Quantum Max Cut on a ring of 16

On 16 qubits, hᵢⱼ = (1 − SWAPᵢⱼ)/2 projects on a singlet. Bound the top eigenvalue λ of Σ hᵢⱼ over the 16 edges 1–2, 1–16, 2–3, 3–4, 4–5, 5–6, 6–7, 7–8, 8–9, 9–10, 10–11, 11–12, 12–13, 13–14, 14–15, 15–16.

Bounds are rounded outwards (lower ones down, upper ones up). Percentages come from the printed bounds, and the share of λ that the matching achieves is rounded down.

Any state's score bounds λ from below. A maximum cut, {1,3,5,7,9,11,13,15} | {2,4,6,8,10,12,14,16}, takes every edge, and scores 16/2 as a product state. Singlets on the matching 1–16, 2–3, 4–5, 6–7, 8–9, 10–11, 12–13, 14–15 leave 1/4 on the other edges, and score 8 + 8/4 = 10.

From above, a star of d edges has Σh ≤ (d+1)/2, so the positive parts of 2⟨h⟩ − 1 form a fractional matching. Its dual, yᵢ + yⱼ ≥ 1 with y = 1 on {1,3,5,7,9,11,13,15} (0 elsewhere), gives λ ≤ (16 + 8)/2 = 12.

Squares of Hermitian operators are nonnegative, and expand by h² = h and {hᵢⱼ, hᵢₖ} = (hᵢⱼ + hᵢₖ − hⱼₖ)/2. Images are under the 32 symmetries generated by (2 16)(3 15)(4 14)(5 13)(6 12)(7 11)(8 10) and (1 2 3 4 5 6 7 8 9 10 11 12 13 14 15 16).
  (3 − 2(h₁,₂ + h₁,₁₆))² = 9 − 6(h₁,₂ + h₁,₁₆) − 2h₂,₁₆, weight 1, 16 images
The weighted sum is ≥ 0, with constant 16×9 = 144. Dropping non-edges, each coefficient of −h should reach 12:
  16 edges like 1–2: 2×6 = 12
So λ ≤ 144/12 = 12.

Diagonalization certifies 11.1422 ≤ λ ≤ 11.1423. Measured from the lower end, the stars are 7.7% off and these squares 7.7%. At level k of a hierarchy, a semidefinite program finds the best sum of squares of degree-k polynomials in Paulis or swaps:
  Pauli level 1 (8 moments): λ ≤ 16.0001, 44% off
  swap level 1 (220 moments, 0.1 s): λ ≤ 11.3674, 2.0% off
  Pauli level 2 (220 moments, 0.5 s): λ ≤ 11.1535, 0.10% off
  swap level 1 plus products of two edges (499 moments, 0.6 s): λ ≤ 11.1460, 0.034% off

Uncertified ⟨h⟩ at swap level 1 (in brackets, the top eigenstate), for one edge of each symmetry class: 0.71 (0.70) on 1–2.

Total spin 8 scores 0. For each lower total spin S, the top eigenvalue, and its bound from swap level 1 with ⟨hS²⟩ = S(S+1)⟨h⟩ imposed:
  S = 7, irrep [15,1], dimension 16 − 1 = 15: 2; bound 2.227
  S = 6, irrep [14,2], dimension 120 − 16 = 104: 3.956; bound 4.451
  S = 5, irrep [13,3], dimension 560 − 120 = 440: 5.815; bound 6.521
  S = 4, irrep [12,4], dimension 1820 − 560 = 1260: 7.512; bound 8.328
  S = 3, irrep [11,5], dimension 4368 − 1820 = 2548: 8.975; bound 9.743
  S = 2, irrep [10,6], dimension 8008 − 4368 = 3640: 10.122; bound 10.725
  S = 1, irrep [9,7], dimension 11440 − 8008 = 3432: 10.872; bound 11.276
  S = 0, irrep [8,8], dimension 12870 − 11440 = 1430: 11.142; bound 11.368
Only S = 0 and 1 have bounds reaching λ.

By the printed squares alone, the matching achieves 10/12 ≥ 83.3% of λ.